Sharing out the kinetic energy in H₆⁵⁺ as a piece of the diamond lattice

Nuclei 1–6, each of charge 1, are fixed at (0,2,0), (1,1,1), (1,3,3), (2,0,0), (2,2,2) and (3,1,3), in units of 2/√3. An electron in ℝ³, at distances r₁, …, r₆ from them, has H = −½Δ − 1/r₁ − … − 1/r₆ in atomic units. How well do fragments of fewer than 6 nuclei bound its ground energy E from below?

Bounds are rounded outwards (lower ones down, upper ones up). Gaps, and the percentages of them closed, come from the printed bounds.

The point group C₂h makes the sites within {1,3,4,6} and {2,5} equivalent. The distances are
site | to 1 | to 2 | to 3 | to 4 | to 5 | to 6
1 | 0 | 2 | 3.83 | 3.27 | 3.27 | 5.03
2 | 2 | 0 | 3.27 | 2 | 2 | 3.27

If H is an average of Hamiltonians with charges on fewer sites, E is at least the average of their ground energies, since H's ground state is a trial state for each of these fragments. If each fragment's weight is shared among its images under C₂h, it's enough to match the total charges 4 on {1,3,4,6} and 2 on {2,5}. Single atoms do best with charge 6 each and the weights 2/3 and 1/3, which gives E ≥ −18. For more sites, a search with linear programs picks weights, and charges in steps of 0.5. Beyond pairs it skips some sets of sites, favouring the most spread out. Pairs are certified in spheroidal coordinates, larger fragments by Birman–Schwinger.

With nearest-neighbour pairs:
−½Δ − 4/r₁ − 2/r₂ (sites 2 apart) ≥ −9.003, weight 1
Its images average to H, so E ≥ −9.003.

With all pairs:
−½Δ − 3/r₁ − 3/r₅ (sites 3.27 apart) ≥ −5.425, weight 2/3
−½Δ − 3/r₁ − 3/r₆ (sites 5.03 apart) ≥ −5.097, weight 1/3
The charges add up: (2/3)(3) + (1/3)(6) = 4 on {1,3,4,6}; (2/3)(3) = 2 on {2,5}. So E ≥ −(2/3)(5.425) − (1/3)(5.097) ≥ −5.316.

With triples:
−½Δ − 2/r₁ − 2/r₄ − 2/r₅ (sites 3.27, 3.27, 3.27 apart) ≥ −3.314, weight 1
Its images average to H, so E ≥ −3.314.

With quadruples:
−½Δ − 1.5/r₁ − 1.5/r₂ − 1.5/r₅ − 1.5/r₆ (sites 2, 3.27, 5.03, 2, 3.27, 2 apart) ≥ −3.291, weight 2/3
−½Δ − 1.5/r₁ − 1.5/r₃ − 1.5/r₄ − 1.5/r₆ (sites 3.83, 3.27, 5.03, 5.03, 3.27, 3.83 apart) ≥ −2.394, weight 1/3
The charges add up: (2/3)(3) + (1/3)(6) = 4 on {1,3,4,6}; (2/3)(3) = 2 on {2,5}. So E ≥ −(2/3)(3.291) − (1/3)(2.394) ≥ −2.992.

All 6 nuclei together, with 13 Sturmian shells each, give −2.7247 ≤ E ≤ −2.7194 in 3.5 s. Gaps are measured from −2.7194.
fragments | site sets tried | lower | gap/(−E) | previous gap closed | added time
atoms | 2 | −18 | 562% | – | –
nearest-neighbour pairs | 2 | −9.003 | 231% | 59% | 0.2 s
all pairs | 6 | −5.316 | 95% | 59% | 0.2 s
triples | 5 | −3.314 | 22% | 77% | 6.1 s
quadruples | 6 | −2.992 | 10% | 54% | 14 s

By weight, the chosen pairs are 3.86 apart, against 3.16 over all 15 pairs. Searching again without one pair and its equivalents takes −5.316 to −5.434 for {1,5} and −5.379 for {1,6}. The pair bound lets each fragment choose its own state, with these uncertified moments:
state | ⟨−½Δ⟩ | ⟨1/r⟩ at 1,3,4,6 | ⟨1/r⟩ at 2,5
{1,5}, charges 3, 3 | 4.46 | 1.65 | 1.65
{1,6}, charges 3, 3 | 4.50 | 1.60 | –
all 6 | 0.63 | 0.416 | 0.844
On average they pay 4.47 of kinetic energy for 9.79 of attraction, where the real state pays 0.63 for 3.3.

The nuclei repel by at least 5.256, so the −5.316 from all pairs, unlike the atoms' bound, puts this geometry above −0.5, the energy of hydrogen and 5 distant bare nuclei.